LiHe₃⁸⁺ as an irregular planar cluster: a lower bound from the local energy of a combination of Slater functions

An electron moves around these fixed nuclei, with positions (x, y, z) in bohr:
  1: charge 3 at (−0.6, 0.4, 0)
  2: charge 2 at (−0.1, −1.2, 0)
  3: charge 2 at (0.6, 0.1, 0)
  4: charge 2 at (1.7, −0.1, 0)
E is the ground-state energy. In atomic units, without the constant repulsion between the nuclei, H = −∇²/2 + V, where V is the sum over the nuclei of −(charge)/(distance from the nucleus). Write Δ for ∇².
A variational calculation with many Gaussians gives E ≈ −8.42 (computed). The task is to prove a lower bound without a basis set.

Terms that are alike share a coefficient, and are written as sums:
  Σ is over all the nuclei
  Σ_A is over nucleus 1
  Σ_C is over nucleus 3
  Σ_K is over the pair (3, 4), 1.1 apart
  Σ_L is over the pair (1, 3), 1.2 apart
  Σ_M is over the pair (2, 3), 1.5 apart
  Σ_N is over the pair (1, 2), 1.7 apart
  Σ_T is over the triple (1, 2, 3)
Inside a sum, a, b and d are the electron's distances from the first, second and third nucleus. So |∇a| = 1 and Δa = 2/a, and c = ∇a·∇b is the cosine of the angle between the directions to the two nuclei. Also r² = x² + y² + z².

For a positive function P, which may have cusps but no kink across a surface, the local energy of φ = P is
  W = Hφ/φ = V − ΔP/(2P).
For any state ψ, integration by parts gives ⟨ψ|H − W|ψ⟩ = ∫|∇ψ − ψ∇φ/φ|²/2 ≥ 0, so E ≥ inf W (Barta's inequality). If P is a linear combination of fixed functions, W ≥ a given bound is one linear constraint on the coefficients for each point, so the best bound comes from linear programs, and needs no integrals. Only a few constraints are active. Adding a multiple of f to P changes W at the rate ((V − W)f − Δf/2)/P. The sum of these rates, weighted by the active constraints' Lagrange multipliers, is the rate at which the best bound starts to change, so it gives the coefficient's sign. The exception is an f that outgrows P far away, as a negative coefficient would then make P negative. Limits are for ε → 0⁺. Where W diverges, the constraint is that its leading coefficient is not negative, and the rates are those of that coefficient. The rates use the printed coefficients. Multipliers and optimized values are only computed. The multipliers add up to 1, apart from those where W diverges, and negligible ones are left out. “Proved” means that P > 0 and W ≥ the bound were verified for all configurations by interval arithmetic on boxes, with 1/r as a coordinate far away, and with each pole bounded through its coefficient. Proved bounds are rounded down, and the gaps and their percentages come from the bounds and E as printed.

Far away, W tends to −k²/2 if P falls off as exp(−kr), so the bound can only approach E if k ≤ √(−2E) ≈ 4.10. Start with equal orbitals on all the nuclei, P = Σ(exp(−3.5a)). At a nucleus, W has a pole with coefficient 3.5/P minus the charge. For one nucleus of each kind:
  nucleus 1: P ≈ 1.016, coefficient 0.445
  nucleus 2: P ≈ 1.009, coefficient 1.469
  nucleus 3: P ≈ 1.039, coefficient 1.369
  nucleus 4: P ≈ 1.021, coefficient 1.428
No pole is negative, and E ≥ −11.4 is proved, which leaves a gap of 3.0 to the computed E. W is lowest at (−0.11, −0.13, 0), 0.72 from nucleus 1, which is constraint (1).

Each new term comes from a scan of simple ones, with exponents and constants sized from the variational calculation. Every candidate in turn is added, with all the coefficients roughly optimized, and is set aside if that fails or makes them very large. One of the rest is picked by how close its bound comes to the computed E, with a penalty for a long formula. The other candidates shown are sampled afterwards, favouring those that gain, but leaving out any that beat it or nearly tie. Pairs of the candidates shown are tried too, though some may be skipped. A pair is kept only if it looks clearly better than those tried that include the term picked and have no tiny coefficient. The search also tries dropping a term that it added earlier. These tries are reported only when they are adopted.

Round 1. About 200 candidates are tried for a term βf, including these:
  f = exp(−3.5√(0.5 + r²)), Δf = (12.25r²/(0.5 + r²) + 3.5r²/((0.5 + r²)√(0.5 + r²)) − 10.5/√(0.5 + r²)) exp(−3.5√(0.5 + r²)).
  f = Σ_M(ab exp(−5a − 5b)), Δf = Σ_M((2a/b + 2b/a − 10a(2 + c) − 10b(2 + c) + 2c + 50ab(1 + c)) exp(−5a − 5b)).
  f = Σ_L((a + b) exp(−1.75a − 1.75b)), Δf = Σ_L((2/a − 3.5(a + b)/a + 2/b − 3.5(a + b)/b − 7(1 + c) + 6.125(1 + c)(a + b)) exp(−1.75a − 1.75b)). It outgrows P far away, so β ≥ 0.
  f = Σ_M(ab exp(−3a − 3b)), Δf = Σ_M((2a/b + 2b/a − 6a(2 + c) − 6b(2 + c) + 2c + 18ab(1 + c)) exp(−3a − 3b)).
With all the coefficients optimized again:
  f | rate at (1) | best β | bound
  exp(−3.5√(0.5 + r²)) | 3.7 | 1.7 | −10.06
  Σ_M(ab exp(−5a − 5b)) | 0.00056 | no gain (meaning under about 1% of what is left to gain)
  Σ_L((a + b) exp(−1.75a − 1.75b)) | 2.6 | 1.4 | −9.97
  Σ_M(ab exp(−3a − 3b)) | 0.088 | 35 | −11.09
Keep Σ_L((a + b) exp(−1.75a − 1.75b)), so that P = Σ(exp(−3.5a)) + β Σ_L((a + b) exp(−1.75a − 1.75b)).
With β = 1.4, E ≥ −9.97 is proved, which leaves a gap of 1.6.
At the optimum, the active constraints are:
  (1) (1.11, −0.14, 0), 0.56 from nucleus 3: multiplier 0.99
  (2) (−0.39, 0.31, 0), 0.23 from nucleus 1: multiplier 0.01

Round 2. About 200 candidates are tried for a term γf, including these:
  f = Σ_K((a² − b²) exp(−6a)), Δf = Σ_K((−36a + 12b²/a + 36a² − 36b² + 24bc) exp(−6a)).
  f = Σ_K((a − b)² exp(−1.75a − 1.75b)), Δf = Σ_K((4(a − b)/a − 3.5(a − b)²/a − 4(a − b)/b − 3.5(a − b)²/b + 4(1 − c) + 6.125(1 + c)(a − b)²) exp(−1.75a − 1.75b)).
  f = Σ_N((b − a) exp(−3.5b)), Δf = Σ_N((−2/a + 2/b − 14 + 7a/b − 12.25a + 12.25b + 7c) exp(−3.5b)).
  f = Σ_L(exp(−3a − 3b)), Δf = Σ_L((−6/a − 6/b + 18 + 18c) exp(−3a − 3b)).
  f = z² exp(−3.5√(0.5 + r²))/(0.5 + r²), Δf = (2/(0.5 + r²) − 24.5z²/((0.5 + r²)√(0.5 + r²)) − 14z²/(0.5 + r²)² + 12.25r²z²/(0.5 + r²)² + 17.5r²z²/((0.5 + r²)²√(0.5 + r²)) + 8r²z²/(0.5 + r²)³) exp(−3.5√(0.5 + r²)).
With all the coefficients optimized again:
  f | rates at (1), (2) | weighted sum | best γ | bound
  Σ_K((a² − b²) exp(−6a)) | 1.4, 0.19 | 1.4 | 0.25 | −9.87
  Σ_K((a − b)² exp(−1.75a − 1.75b)) | −1.5, −0.075 | −1.5 | −3.3 | −9.79
  Σ_N((b − a) exp(−3.5b)) | 0.026, −0.037 | 0.025 | no gain
  Σ_L(exp(−3a − 3b)) | −0.028, 0.30 | −0.025 | no gain
  z² exp(−3.5√(0.5 + r²))/(0.5 + r²) | −0.017, −0.095 | −0.018 | −1.4 | −9.94
Keep Σ_K((a − b)² exp(−1.75a − 1.75b)), so that P = Σ(exp(−3.5a)) + β Σ_L((a + b) exp(−1.75a − 1.75b)) + γ Σ_K((a − b)² exp(−1.75a − 1.75b)).
With γ = −3 and β = 1.5, E ≥ −9.81 is proved, which leaves a gap of 1.4.

Round 3. About 190 candidates are tried for a term δf, including these:
  f = Σ_N((a² − b²) exp(−10a)), Δf = Σ_N((−60a + 20b²/a + 100a² − 100b² + 40bc) exp(−10a)).
  f = Σ_T(exp(−1.2a − 1.2b − 1.2d)).
  f = Σ_K((a + b)² exp(−1.75a − 1.75b)), Δf = Σ_K((4(a + b)/a − 3.5(a + b)²/a + 4(a + b)/b − 3.5(a + b)²/b + 4(1 + c) − 14(1 + c)(a + b) + 6.125(1 + c)(a + b)²) exp(−1.75a − 1.75b)). It outgrows P far away, so δ ≥ 0.
  f = x exp(−6√(0.5 + r²)), Δf = (36r²x/(0.5 + r²) + 6r²x/((0.5 + r²)√(0.5 + r²)) − 30x/√(0.5 + r²)) exp(−6√(0.5 + r²)).
  f = z² exp(−3.5√(0.5 + r²))/(0.5 + r²).
  f = Σ_M(exp(−0.7a − 2.8b)), Δf = Σ_M((−1.4/a − 5.6/b + 0.49(17 + 8c)) exp(−0.7a − 2.8b)).
  f = z² exp(−6√(0.5 + r²)), Δf = (2 + 36r²z²/(0.5 + r²) + 6r²z²/((0.5 + r²)√(0.5 + r²)) − 42z²/√(0.5 + r²)) exp(−6√(0.5 + r²)).
With all the coefficients optimized again:
  f | best δ | bound
  Σ_N((a² − b²) exp(−10a)) | no gain
  Σ_T(exp(−1.2a − 1.2b − 1.2d)) | 4.2 | −9.40
  Σ_K((a + b)² exp(−1.75a − 1.75b)) | 0.14 | −9.75
  x exp(−6√(0.5 + r²)) | 1.7 | −9.77
  z² exp(−3.5√(0.5 + r²))/(0.5 + r²) | −1.1 | −9.65
  Σ_M(exp(−0.7a − 2.8b)) | 0.18 | −9.70
  z² exp(−6√(0.5 + r²)) | −12 | −9.66
Keep Σ_T(exp(−1.2a − 1.2b − 1.2d)), so that P = Σ(exp(−3.5a)) + β Σ_L((a + b) exp(−1.75a − 1.75b)) + γ Σ_K((a − b)² exp(−1.75a − 1.75b)) + δ Σ_T(exp(−1.2a − 1.2b − 1.2d)).
With δ = 4, γ = −3 and β = 0.4, E ≥ −9.42 is proved, which leaves a gap of 1.0.
At the optimum, the active constraints are:
  (1) (−0.275, 0.427, 0), 0.33 from nucleus 1: multiplier 0.9
  (2) (0.68, 0.41, 0), 0.32 from nucleus 3: multiplier 0.1

Round 4. So far k = 3.5. Try other values in P = Σ(exp(−ka)) + β Σ_L((a + b) exp(−0.5ka − 0.5kb)) + γ Σ_K((a − b)² exp(−0.5ka − 0.5kb)) + δ Σ_T(exp(−ka/3 − kb/3 − kd/3)), with k/3 rounded up to two digits, optimizing the coefficients for each:
  k = 2.9: −15.42
  k = 3.2: −9.63
  k = 3.5: −9.40
  k = 3.8: −9.46
  k = 4.1: −10.20
So k stays at 3.5.

Round 5. About 190 candidates are tried for a term ηf, including these:
  f = Σ_L(exp(−2.8a − 0.7b)), Δf = Σ_L((−5.6/a − 1.4/b + 0.49(17 + 8c)) exp(−2.8a − 0.7b)).
  f = Σ_L(exp(−1.75a − 1.75b)/(a + b)), Δf = Σ_L((−3.5/(a(a + b)) − 3.5/(b(a + b)) + 6.125(1 + c)/(a + b) − 2/(a(a + b)²) − 2/(b(a + b)²) + 7(1 + c)/(a + b)² + 4(1 + c)/(a + b)³) exp(−1.75a − 1.75b)).
  f = Σ_M(b exp(−3.5a)), Δf = Σ_M((2/b − 7b/a + 12.25b − 7c) exp(−3.5a)).
  f = Σ_C(exp(−3.5a)/(2 + a)), Δf = Σ_C((−7/(a(2 + a)) + 12.25/(2 + a) − 2/(a(2 + a)²) + 7/(2 + a)² + 2/(2 + a)³) exp(−3.5a)).
  f = Σ_A(a² exp(−3.5a)), Δf = Σ_A((6 − 21a + 12.25a²) exp(−3.5a)). It outgrows P far away, so η ≥ 0.
  f = Σ_K(b² exp(−3.5a)), Δf = Σ_K((6 − 7b²/a + 12.25b² − 14bc) exp(−3.5a)). It outgrows P far away, so η ≥ 0.
With all the coefficients optimized again:
  f | rates at (1), (2) | weighted sum | best η | bound
  Σ_L(exp(−2.8a − 0.7b)) | 1.1, −0.17 | 0.97 | 0.51 | −9.03
  Σ_L(exp(−1.75a − 1.75b)/(a + b)) | 0.96, −0.047 | 0.86 | 0.53 | −9.12
  Σ_M(b exp(−3.5a)) | −0.044, −0.010 | −0.041 | no gain
  Σ_C(exp(−3.5a)/(2 + a)) | −0.19, 1.1 | −0.061 | −1.0 | −9.38
  Σ_A(a² exp(−3.5a)) | −0.41, −0.11 | −0.38 | no gain
  Σ_K(b² exp(−3.5a)) | −1.2, 2.4 | −0.84 | no gain
Keep Σ_L(exp(−2.8a − 0.7b)), so that P = Σ(exp(−3.5a)) + β Σ_L((a + b) exp(−1.75a − 1.75b)) + γ Σ_K((a − b)² exp(−1.75a − 1.75b)) + δ Σ_T(exp(−1.2a − 1.2b − 1.2d)) + η Σ_L(exp(−2.8a − 0.7b)).
With η = 0.5, δ = 4.3, γ = −2 and β = 0.4, E ≥ −9.04 is proved, which leaves a gap of 0.62.

In all, P = Σ(exp(−3.5a)) + 0.4 Σ_L((a + b) exp(−1.75a − 1.75b)) − 2 Σ_K((a − b)² exp(−1.75a − 1.75b)) + 4.3 Σ_T(exp(−1.2a − 1.2b − 1.2d)) + 0.5 Σ_L(exp(−2.8a − 0.7b))
gives E ≥ −9.04. The gap is 7.4% of the binding energy, −E.